Effective mass along ∇z from the ground state's density, in a body-centred tetragonal lattice with space group I4₁

In the infinite continuum, H = −∇² + (∇²√ρ)/√ρ has ground state √ρ, where

ρ = 1 − 0.7 C₁ + 0.25 C₂
C₁ = sin x sin y
C₂ = cos(2x + y) cos z + cos(x − 2y) sin z

The coordinates are the phases of the reciprocal basis vectors, in which ∇² = ∂x² + ∂y² + 1.5∂z². For small k along ∇z the lowest band is φ|k|². Bound φ = m/m*, which is also a mean-field condensate's superfluid fraction at this density.

Bounds are rounded outwards (lower ones down, upper ones up). Percentages come from the printed numbers.

For periodic u, the state √ρ exp(iκ(z + u)) has energy κ²J, where J = ⟨ρ|∇(z + u)|²⟩ is a mean over the cell. The best u is exact to order κ², so φ = min J/1.5. Subdividing the cell proves 0.13 ≤ ρ ≤ 1.87, so φ ≥ 0.13. By Cauchy–Schwarz, any conserved current also gives a lower bound. A uniform one gives φ ≥ 1/⟨1/ρ⟩ ≥ 0.77, and straight streamlines (Leggett) the mean of each line's harmonic mean, φ ≥ 0.96. At fixed z, ρ averages to 1, so no u(z) improves on φ ≤ 1.

Any u has a residual r = ∇·ρ∇(z + u), and correcting it would lower J by exactly ⟨r (−∇·ρ∇)⁻¹ r⟩. Replacing ρ there by its extremes puts the minimum between J − R/0.13 and J − R/1.87, where R = ⟨r (−∇²)⁻¹ r⟩. These seven waves are needed, with −∇²f = tf:

wave | t | mean square
f₁ = cos(2x + y) sin z − cos(x − 2y) cos z | 6.5 | 1/2
f₂ = cos x sin z + cos y cos z | 2.5 | 1/2
f₃ = cos(2x − y) cos z + cos(x + 2y) sin z | 6.5 | 1/2
f₄ = cos 3x sin z + cos 3y cos z | 10.5 | 1/2
f₅ = cos(3x + 2y) sin z + cos(2x − 3y) cos z | 14.5 | 1/2
f₆ = cos(3x − y) cos 2z + cos(x + 3y) cos 2z | 16 | 1/2
f₇ = cos(4x + 2y) sin 2z − cos(2x − 4y) sin 2z | 26 | 1/2

∇z·∇C₁ = 0 and ∇z·∇C₂ = −1.5 f₁. So u = 0 has r = −0.375 f₁ and R = 0.375²×(1/2)/6.5 ≈ 0.01082, giving 0.9445 ≤ φ ≤ 0.9962, which gains nothing from below. Next vary u in f₁.

−∇·(C₁∇f₁) = −(7/8) f₂ + (11/8) f₃ + (15/8) f₄ − (19/8) f₅
−∇·(C₂∇f₁) = −4 f₆ + (13/4) f₇

With coefficient c₁, J = 1.5 + 0.375 c₁ + 3.25 c₁². Near its minimum, u = −0.058 f₁ has J ≈ 1.48918 and
r = 0.002 f₁ + 0.035525 f₂ − 0.055825 f₃ − 0.076125 f₄ + 0.096425 f₅ − 0.058 f₆ + 0.047125 f₇.
Then R ≈ 0.00124 (its largest parts being 26% from f₅, 22% from f₄ and 20% from f₂), so 0.9864 ≤ φ ≤ 0.9924. The best u has the symmetry of ∇z·∇ρ, and all such waves up to a cutoff give:

symmetrized waves in u | J/1.5 ≤ | φ ≥ | φ ≤ | width/(1 − φ) | time
8 with t ≤ 6.5 | 0.9925 | 0.9881 | 0.9922 | 49% | 9 ms
19 with t ≤ 14 | 0.9923 | 0.9891 | 0.9920 | 35% | 1 ms
43 with t ≤ 22 | 0.99176 | 0.99113 | 0.99172 | 7.0% | 2 ms
105 with t ≤ 38.5 | 0.99165 | 0.99152 | 0.99164 | 1.4% | 7 ms
245 with t ≤ 66.5 | 0.991622 | 0.991609 | 0.991621 | 0.14% | 15 ms
488 with t ≤ 106 | 0.9916187 | 0.9916171 | 0.9916186 | 0.018% | 38 ms

So 1.0084522 ≤ m*/m ≤ 1.0084538. Second order in ρ − 1 gives 1 − 0.01082/1.5, which is provably too high, by about 14% of 1 − φ. Along ∇x, φ lies in [0.91685, 0.91700], so that direction is heavier.

Changing the modulation gives:

ρ | second order | certified φ
1 − 0.35 C₁ + 0.125 C₂ | 0.99820 | [0.99814, 0.99815]
1 + 0.25 C₂ | 0.99279 | [0.99268, 0.99269]
1 − 0.7 C₁ | 1 | 1